The best order of 6 unequal ions in a linear harmonic trap

6 classical particles move on the x axis: 2 of kind A (charge q = 2, trap energy x²), 2 of kind B (charge q = 4, trap energy 2x²), 1 of kind C (charge q = 6, trap energy 3x²) and 1 of kind D (charge q = 9, trap energy 4.5x²). A pair at distance r adds qq′/r. Find the order in the ground state, and enclose its energy E₀.

Bounds, including the cost of other orders, are rounded outwards (lower ones down, upper ones up) after allowing for numerical error, which can move even a round value, and the closest rival's energy is rounded down and its slack up. Percentages come from the printed bounds.

Clusters first. Write each trap energy as kx²/2. The k total 27, so Lagrange's identity bounds the trap energy below by Σ_pairs kk′r²/54, and each pair can be minimized alone.
pair | number | energy | best r | minimum
AA | 1 | (2/27)r² + 4/r | 3 | 2.0000
AB | 4 | (4/27)r² + 8/r | 3 | 4.0000
AC | 2 | (2/9)r² + 12/r | 3 | 6.0000
AD | 2 | (1/3)r² + 18/r | 3 | 9.0000
BB | 1 | (8/27)r² + 16/r | 3 | 8.0000
BC | 2 | (4/9)r² + 24/r | 3 | 12.0000
BD | 2 | (2/3)r² + 36/r | 3 | 18.0000
CD | 1 | r² + 54/r | 3 | 27.0000
So E₀ ≥ 142.99. The sum of a triple's three such pair energies has the minimum (certified as below) ABA 10.903 (×2), ACA 15.007 (×1), ADA 21.094 (×1), ABB 17.579 (×2), ACB 23.814 (×4), ADB 33.020 (×4), ADC 44.829 (×2), BCB 35.278 (×1), BDB 47.739 (×1), BDC 62.248 (×2). Each pair lies in 4 triples, and dividing the total by 4 gives E₀ ≥ 154.39. The 15 clusters of 4, divided by 6, give 164.59. The 6 clusters of 5, divided by 4, give 172.77.

In a fixed order each pair energy is convex in x′ − x, so it lies above its tangent at trial positions, a constant force qq′/r². The particles then decouple. With G the net force on one from the others, minimizing kx²/2 − Gx gives E ≥ E_trial − Σ (kx − G)²/(2k) for that whole order. Take ABCDBA at −3.82, −2.54, −1.06, 0.75, 2.48, 3.77. For each later particle, a row gives the distance, the pair energy and the force on that particle.
A₁ | 1.28, 6.25, 4.883 | 2.76, 4.3478, 1.575 | 4.57, 3.9387, 0.862 | 6.3, 1.2698, 0.202 | 7.59, 0.527, 0.069
B₂ | 1.48, 16.2162, 10.957 | 3.29, 10.9422, 3.326 | 5.02, 3.1873, 0.635 | 6.31, 1.2678, 0.201
C₃ | 1.81, 29.8343, 16.483 | 3.54, 6.7797, 1.915 | 4.83, 2.4845, 0.514
D₄ | 1.73, 20.8092, 12.028 | 3.02, 5.9603, 1.974
B₅ | 1.29, 6.2016, 4.807
particle | G | kx | slack
A₁ | −7.591 | −7.64 | 0.00060
B₂ | −10.236 | −10.16 | 0.00072
C₃ | −6.38 | −6.36 | 3.3×10⁻⁵
D₄ | 6.669 | 6.75 | 0.00036
B₅ | 9.973 | 9.92 | 0.00035
A₆ | 7.565 | 7.54 | 0.00016
The rows' pair energies sum to 16.3333 + 31.6135 + 39.0985 + 26.7695 + 6.2016, and the trap adds 59.9114. The minimum for ABCDBA is therefore in [179.9255, 179.9278].

trial for ABCDBA | lower | upper | gap/E₀
equal spacing 1.5 from −3.85, matched to the equilibrium | 163 | 183 | 11%
equilibrium rounded to 0.1 | 179.13 | 180.05 | 0.51%
equilibrium rounded to 0.01 | 179.9255 | 179.9278 | 0.0013%
equilibrium rounded to 0.001 | 179.927343 | 179.927362 | 1.1×10⁻⁵%
Measured from the final upper bound, the cluster bounds leave 21%, 14%, 8.5% and 4.0%.

The closest rival, ABBDCA, taken at −3.85, −2.59, −1.31, 0.3, 2.19, 3.7, has the unbalanced forces −0.023, 0.071, 0.079, −0.13, 0.053, 0.011, so it can't go below its energy less its slack, 180.383 − 0.003 = 180.38. Certifying all 90 orders (up to reflection) at their equilibria, in interval arithmetic, took 0.2 s. The table has the lowest 14 and the highest two.
rank | order | spacings | E, at least
1 | ABCDBA | 1.27, 1.48, 1.81, 1.73, 1.29 | 179.927358
2 | ABBDCA | 1.26, 1.28, 1.61, 1.89, 1.51 | 180.382
3 | AACDBB | 1.00, 1.28, 1.83, 1.66, 1.41 | 180.510
4 | ABDBCA | 1.29, 1.73, 1.60, 1.43, 1.49 | 180.518
5 | AABDCB | 0.99, 1.09, 1.64, 1.84, 1.63 | 180.627
6 | ABCDAB | 1.27, 1.48, 1.81, 1.43, 1.15 | 180.729
7 | ABDCAB | 1.29, 1.73, 1.80, 1.20, 1.13 | 180.824
8 | ABADCB | 1.26, 1.04, 1.36, 1.84, 1.62 | 180.96
9 | AADCBB | 1.02, 1.53, 1.80, 1.41, 1.39 | 180.98
10 | ABDACB | 1.29, 1.72, 1.33, 1.15, 1.60 | 181.27
11 | ACADBB | 1.49, 1.19, 1.35, 1.65, 1.41 | 181.29
12 | AABCDB | 0.98, 1.07, 1.40, 1.80, 1.89 | 181.29
13 | AADBCB | 1.02, 1.52, 1.59, 1.39, 1.60 | 181.32
14 | ACBDAB | 1.49, 1.43, 1.59, 1.43, 1.15 | 181.32
89 | CBBAAD | 1.47, 1.14, 0.89, 0.72, 1.33 | 188.28
90 | CBAABD | 1.45, 0.90, 0.69, 0.89, 1.61 | 188.65
The first equilibrium's energy is at most 179.927359. So 179.927358 ≤ E₀ ≤ 179.927359, and the ground state is ABCDBA. Any inequivalent order costs at least 0.45 more, about 0.25% of E₀.